Lowest level of a quantum-well structure with 200 meV barriers

In this cross-section the outer rectangles reach to infinity. The inner columns are 6, 4 and 4 nm wide, and the inner rows, from the top, 5, 8 and 5 nm high.

  1    2    3    4    5
  6   [7]  [8]   9   10
 11   12  [13] [14]  15
 16  [17] [18] [19] [20]
 21   22   23   24   25

Brackets mark the well material, with V = 0 and effective mass m = 0.1. Elsewhere V = 200 meV and m = 0.1. Bound the lowest level E of −∇·c∇ + V in the plane, where c = (38.1/m) meV·nm², and its binding energy below the continuum of the quantum wells. Where is the coarse lower bound's slack?

Bounds, including those on the binding energy, are rounded outwards (lower ones down, upper ones up). Gaps and binding energies come from the printed bounds.

In meV and nm, c = 381.0 throughout. Motion along any one column or row costs at least that line's one-dimensional lowest level ε.

line | well widths | ε ≥
column 1, 6, 11, 16, 21 | no well | 200
column 2, 7, 12, 17, 22 | 5 nm and 5 nm | 59.6
column 3, 8, 13, 18, 23 | 18 nm | 8.7
column 4, 9, 14, 19, 24 | 13 nm | 15
column 5, 10, 15, 20, 25 | 5 nm | 59.9
row 1, 2, 3, 4, 5 | no well | 200
row 6, 7, 8, 9, 10 | 10 nm | 22.8
row 11, 12, 13, 14, 15 | 8 nm | 32
row 16, 17, 18, 19, 20 | unbounded | 0
row 21, 22, 23, 24, 25 | no well | 200

The outermost lines put the continuum's edge between 59.931 and 59.932. With ε as the potential along the other axis, and c throughout, the adiabatic bound is E ≥ 30.8 by columns and 30.7 by rows. Hard walls around an 8×13 nm rectangle give E ≤ 381.0×233π²/10816 ≤ 81.1, too high to show binding.

Hersch's method gives each shared border its own number p, and adds p∫ψ² over that border to the energy on one side and −p∫ψ² on the other, which changes nothing in total. Each rectangle then separates into intervals with these Robin coefficients at their ends (c∂ψ/∂n + pψ = 0), and E is at least the lowest rectangle's level. The table gives each interval's two coefficients and its ground state, with rounded constants and coordinates measured within the rectangle, and adds up the exact levels, each rounded down.

rectangle | x ends: ground state | y ends: ground state | level ≥
1 | (open, −200): exp(0.525x) | (−146, open): exp(−0.383y) | 200 − 105.0 − 56.0 = 39.0
2 | (200, −2): sin(0.197x + 0.36) | (−260, open): exp(−0.682y) | 200 + 14.8 − 177.5 = 37.3
3 | (2, 190): sin(0.272(4−x) + 0.50) | (−268, open): exp(−0.703y) | 200 + 28.2 − 188.6 = 39.6
4 | (−190, 122): cosh(0.503(4−x) + 0.75) | (−158, open): exp(−0.415y) | 200 − 96.3 − 65.6 = 38.1
5 | (−122, open): exp(−0.320x) | (−216, open): exp(−0.567y) | 200 − 39.1 − 122.5 = 38.4
6 | (open, −282): exp(0.740x) | (188, 146): cos(0.354y − 0.95) | 200 − 208.8 + 47.8 = 39.0
7 | (282, −68): sinh(0.136x + 0.19) | (90, 260): sin(0.342(5−y) + 0.46) | −7.1 + 44.5 = 37.4
8 | (68, 148): cos(0.336x − 0.49) | (−70, 268): sinh(0.117(5−y) + 0.17) | 43.0 − 5.3 = 37.7
9 | (−148, 222): sinh(0.381(4−x) + 0.78) | (−202, 158): cosh(0.531(5−y) + 1.0) | 200 − 55.3 − 107.4 = 37.3
10 | (−222, open): exp(−0.583x) | (−114, 216): sinh(0.289(5−y) + 0.56) | 200 − 129.4 − 31.8 = 38.8
11 | (open, −148): exp(0.388x) | (−196, −188): cosh(0.523(8−y) − 1.8) | 200 − 57.5 − 104.2 = 38.3
12 | (148, −216): cosh(0.567x + 0.84) | (−114, −90): cosh(0.322(8−y) − 0.93) | 200 − 122.6 − 39.6 = 37.8
13 | (216, 6): sin(0.289x + 0.47) | (−2, 70): sin(0.119(8−y) + 0.57) | 31.7 + 5.3 = 37.0
14 | (−6, 216): sin(0.268(4−x) + 0.44) | (0, 202): cos(0.160y) | 27.3 + 9.7 = 37.0
15 | (−216, open): exp(−0.567x) | (−124, 114): cosh(0.326(8−y) + 1.6) | 200 − 122.5 − 40.4 = 37.1
16 | (open, −284): exp(0.745x) | (152, 196): cos(0.360y − 0.84) | 200 − 211.7 + 49.2 = 37.5
17 | (284, −76): sinh(0.169x + 0.23) | (250, 114): sin(0.355y + 0.50) | −10.9 + 48.0 = 37.1
18 | (76, −2): cos(0.193x − 0.80) | (254, 2): sin(0.247y + 0.36) | 14.2 + 23.3 = 37.5
19 | (2, 68): cos(0.193x − 0.027) | (256, 0): cos(0.244(5−y)) | 14.2 + 22.7 = 36.9
20 | (−68, open): exp(−0.178x) | (244, 124): sin(0.359y + 0.51) | −12.2 + 49.1 = 36.9
21 | (open, −196): exp(0.514x) | (open, −152): exp(0.399y) | 200 − 100.9 − 60.7 = 38.4
22 | (196, −44): sin(0.0626x + 0.12) | (open, −250): exp(0.656y) | 200 + 1.4 − 164.1 = 37.3
23 | (44, −2): cos(0.153x − 0.65) | (open, −254): exp(0.667y) | 200 + 8.9 − 169.4 = 39.5
24 | (2, 44): cos(0.163x − 0.032) | (open, −256): exp(0.672y) | 200 + 10.0 − 172.1 = 37.9
25 | (−44, open): exp(−0.115x) | (open, −244): exp(0.640y) | 200 − 5.1 − 156.3 = 38.6

Hence E ≥ 36.9, set by rectangles 19 and 20. Subdividing tightens this. Each row below uses the optimal p on its grid for the lower bound, and Rayleigh–Ritz with piecewise biquadratic functions for the upper one. Those end in exponential tails.

parts per inner side | per open side | numbers p | lower | upper | gap/binding | time
1 | 1 | 40 | 37.20 | 40.04 | 13% | 10 ms
2 | 2 | 180 | 37.91 | 38.59 | 3.2% | 30 ms
4 | 4 | 760 | 38.26 | 38.43 | 0.79% | 90 ms
8 | 8 | 3120 | 38.373 | 38.415 | 0.20% | 0.4 s
16 | 17 | 13284 | 38.403 | 38.414 | 0.051% | 2.4 s

It binds by 21.517 to 21.529 meV (the table divides by the first), where the adiabatic bound allows 29.2 and the certificate 23.1.

With undivided rectangles, the best p makes all 25 levels equal, and their Lagrange multipliers act as probabilities. On the best trial state the 25 inequalities have a total slack of 38.414 − 37.20 ≈ 1.2. The shares, uncertified, are:

rectangle | multiplier | trial probability | slack
13 | 25.8% | 25.8% | 12.9%
14 | 24.1% | 24.1% | 9.6%
19 | 15.4% | 16.3% | 9.1%
18 | 14.5% | 16.1% | 6.0%
20 | 6.9% | 5.3% | 10.3%
17 | 4.4% | 4.2% | 5.9%
8 | 2.5% | 2.0% | 6.6%
12 | 1.7% | 1.9% | 12.4%
15 | 1.5% | 1.6% | 20.6%
7 | 1.3% | 0.8% | 2.4%
9 | 0.4% | 0.4% | 3.1%
the other 14 together | 1.5% | 1.5% | 1.1%